Temple and Schur bounds for Fe₄ as a sulfide-bridged cubane

Sites 1, 2 are Fe²⁺ (s = 2); sites 3, 4 are Fe³⁺ (s = 5/2). H = Σ J Sᵢ·Sⱼ over 6 bonds (model values, cm⁻¹):
J = 250 on 1–3, 1–4, 2–3, 3–4
J = 200 on 2–4
J = 50 on 1–2
Bound E(S), the lowest energy of total spin S, and find the ground state's spin.

Bounds are rounded outwards (lower ones down, upper ones up), and the squared elements w and the terms of Schur's sum are rounded up. Errors and differences come from the printed numbers.

With S(…) summing spins, H is H₀ = 50 S₁·S₂ + 200 S(1,2)·S₄ + 250 S(1,2,4)·S₃ plus V = 50 S₁·S₄. If S(1,2) and S(1,2,4) have spins a and b, H₀ has Kambe's levels ε = −75 a(a+1) − 25 b(b+1) + 125 S(S+1) − 2268.75. Also 50 S₁·S₄ ≥ −50×2×(5/2 + 1) = −350.

By Weyl, a sector's nth level is at least its nth ε − 350; ρ is this bound for n = 2. Its first Kambe state has ⟨H⟩ = η ≥ E, where each bond of V adds J × projection factors × the dot product of the groups it joins. V's squared elements w to other states follow from 6j symbols, and only nonzero ones are listed. Temple gives E ≥ η − Σw/(ρ − η) if η < ρ. The Schur complement gives E ≥ L if L < ρ and Σ w/(ε − 350 − L) ≤ η − L.

S = 0, 5 multiplets: (a, b) = (4, 5/2) at ε = −3987.5, (3, 5/2) at −3387.5, (2, 5/2) at −2937.5, (1, 5/2) at −2637.5, …
  η = −3987.5 + 50×(1/2)×(−10) = −4237.5, and ρ = −3737.5.
  To (3, 5/2) at −3387.5: w = 50²×20/7 < 7143
  Temple: E ≥ −4237.5 − 7143/500 ≥ −4251.8.
  Schur: L = −4251.4 works, as 7143/513.9 ≤ 13.9 ≤ 13.9.

S = 1, 13 multiplets: (a, b) = (4, 7/2) at ε = −3912.5, (4, 5/2) at −3737.5, (4, 3/2) at −3612.5, (3, 7/2) at −3312.5, …
  η = −3912.5 + 50×(1/2)×(−13/2) = −4075, and ρ = −4087.5.
  To (3, 7/2) at −3312.5: w = 50²×495/112 < 11050
  Temple fails, as η ≥ ρ.
  Schur: L = −4100.3 works, as 11050/437.8 ≤ 25.24 ≤ 25.3.

Diagonalization certifies −4247.7627 ≤ E(0) ≤ −4247.7626. Errors from that upper end, relative to η − E ≈ −4237.5 + 4247.7626 = 10.2626, with Schur and Ritz keeping the lowest Kambe states exactly:
  Weyl: ≥ −4337.5 (874%)
  Temple: ≥ −4251.8 (39%)
  1 state: ≥ −4251.4 (35%), ≤ −4237.5 (100%)
  2 states: ≥ −4247.819 (0.55%), ≤ −4247.55 (2.1%)
  3 states: ≥ −4247.7634 (<0.01%), ≤ −4247.7596 (0.029%)
Second-order perturbation theory, −4237.5 − 7143/600 ≈ −4249.4, is too low by 16% of η − E.

For other spins Weyl gives E(2) ≥ −3987.5 from (4, 9/2), E(3) ≥ −3512.5 from (4, 11/2), E(4) ≥ −2837.5 from (4, 13/2), and no less for the rest. So S = 0 is lowest, by between −4100.3 + 4247.7626 = 147.4626 and −4075 + 4247.7627 = 172.7627 cm⁻¹.